Particular solutions in a notched pentagon

The vertices are A(0, 0), B(8, 1), C(10, 6), D(0, 6) and E(3, 3), anticlockwise. Enclose the lowest eigenvalues of the continuum −∇² with hard walls.

Bounds are rounded outwards (lower ones down, upper ones up), and the relative error ε is rounded up.

In polar coordinates about a corner, with θ = 0 on the next side and continuous across the polygon, write [ν] = J_ν(0.775r) sin νθ. If ν is a multiple of 180°/angle, this vanishes on both adjacent sides. The sum u of the terms below solves −∇²u = 0.775²u exactly, and is fitted to be small on the walls. Every fit starts from an accurate finite-element estimate of the level.

corner | angle | terms | r, θ at (5.5, 3.5) | value there
A | 37.87° | −1.01[4.752] | 6.519, 25.3° | −0.265
B | 118.93° | 1.08[1.514] + 1.31[3.027] + 0.44[4.541] | 3.536, 66.8° | 0.397
C | 68.20° | 0.58[2.639] + 1.43[5.279] | 5.148, 29.1° | 0.317
D | 45° | −0.58[4] | 6.042, 20.6° | −0.211
E | 270° | 1.08[2/3] + 0.07[4/3] − 0.43[2] − 0.53[8/3] + 1.12[10/3] − 0.28[4] − 0.5[14/3] + 0.25[16/3] | 2.550, 146.3° | 0.766

side | u at its midpoint, corner by corner | proved bound on its size along the side
AB | −0.416 + 0.136 + 0.265 = −0.015 | 0.031
BC | −0.222 − 0.048 + 0.273 = 0.003 | 0.035
CD | 0.160 + 0.088 − 0.236 = 0.012 | 0.028
DE | 0.1004 − 0.4717 + 0.3667 = −0.0046 | 0.018
EA | −0.212 + 0.088 + 0.129 = 0.005 | 0.031

On the disc of radius 2.5 about (5.5, 3.5), the angular mean of u is 1.004 J₀(0.775r), whose square integrates to 1.004²π×2.5²(J₀² + J₁²), with J₀ = 0.260 and J₁ = 0.580 at the rim. So ‖u‖ ≥ 2.82. Then ε = (wall maximum)√area/‖u‖ ≤ 0.035√40/2.82 ≤ 0.079, and Moler–Payne puts a level between 0.775²/(1 ± ε), in [0.556, 0.653]. It is λ₁, since finite elements prove λ₂ ≥ 1.28. Longer sums, with the wavenumber refitted, give:

terms | relative error ε | lower | upper | time
16 | 0.052 | 0.573 | 0.637 | 0.2 s
24 | 0.0023 | 0.6010 | 0.6039 | 0.3 s
32 | 0.00043 | 0.60220 | 0.60273 | 0.4 s
40 | 5.9×10⁻⁵ | 0.602425 | 0.602497 | 0.5 s
48 | 1.9×10⁻⁵ | 0.602449 | 0.602473 | 0.5 s

With one corner left out and all 32 terms placed at the others, ε is 0.49 without E (ν = 2/3), 0.017 without B (ν = 1.514), 0.00037 without C (ν = 2.639), 0.00025 without A (ν = 4.752) and 0.00025 without D (ν = 4).

Higher levels are enclosed in the same way, and numbered by finite-element bounds on their neighbours.

level | the one before ≤ | the next ≥ | ε, 48 terms | enclosure
2 | 0.603 | 1.59 | 5.5×10⁻⁵ | 1.30620 to 1.30635
3 | 1.31 | 2.17 | 3.3×10⁻⁵ | 1.60839 to 1.60851
4 | 1.61 | 2.36 | 8.6×10⁻⁵ | 2.21034 to 2.21073